Is there a gap in a qutrit chain with the moves 02 ↔ 20 and 12 ↔ 21?

Each site of an infinite chain has the states |0⟩, |1⟩, |2⟩, and H = Σhᵢ, where hᵢ acts on 2 consecutive sites as 3P₁ + P₂ + 2P₃, with orthogonal projectors on
P₁: |02⟩ − |20⟩
P₂: |12⟩ − |21⟩
P₃: the span of |01⟩, |10⟩, |11⟩
Bound Δ, the infimum of the positive spectrum over all finite defects and domain walls between zero-energy states.

Lower bounds on the levels εₘ are rounded down.

The moves conserve the counts N(1) and N(2). Up to period 3, the repeating patterns on which no term acts are 0 and 2.

On 3 sites, h₁+h₂ splits the strings on which it acts into connected classes:
001 (and 1 more with this spectrum): 2
002 020 200 (and 1 more with this spectrum): [[3,−3,0], [−3,6,−3], [0,−3,3]]/2, eigenvalues 0, 3/2, 9/2
010 (and 4 more with this spectrum): 4
012 021 201 (and 1 more with this spectrum): [[5,−1,0], [−1,4,−3], [0,−3,7]]/2, characteristic polynomial 4x³ − 32x² + 73x − 44, eigenvalues 0.954, 2.58, 4.46
112 121 211: [[5,−1,0], [−1,2,−1], [0,−1,5]]/2, characteristic polynomial (2x − 5)(2x² − 7x + 4), eigenvalues (7 − √17)/4, 5/2, (7 + √17)/4
122 212 221: [[1,−1,0], [−1,2,−1], [0,−1,1]]/2, eigenvalues 0, 1/2, 3/2

Lower bounds. Let εₘ be the least nonzero level of m consecutive terms with open ends. Terms more than 1 apart commute, so their products are ≥ 0, and ‖h‖ ≤ 3. Squaring the block and adding its translates, as Knabe did, then gives Δ ≥ (mεₘ − 3)/(m − 1), which no length below makes positive. A semidefinite program also looks for a γ for which H² − γH splits into positive m-term pieces and positive distant products, so Δ ≥ γ.
m | largest matrix | εₘ ≥ | in the class of | unknowns in the program | γ | seconds
2 | 3 | 1/2 | 122 | 5 | none | 0.02
3 | 6 | 0.2928 | 1222 | 34 | none | 0.05
4 | 10 | 0.1909 | 12222 | 181 | none | 0.1
5 | 20 | 0.1339 | 122222 | – | not run | 0.1
6 | 35 | 0.0990 | 1222222 | – | not run | 0.2
7 | 70 | 0.0761 | 12222222 | – | not run | 0.5

Upper bounds. H maps a finite defect in such patterns only to other shapes and positions of it, and any positive level among these is at least Δ (z is the Bloch phase per step, tried at ±1). A search of hundreds of defects for low levels gave these examples:
- …000 1 000… cannot move. On it H = 4.
- …000 2 000… only hops, in steps of 1. On it 2H = 6 − 3z − 3z⁻¹. Its rank is 0 at z = 1 but 1 at z = −1. So a band rises continuously from zero, as about 1.5 times the squared change in wave number.

Hence Δ = 0, and no block of any length could give a positive bound.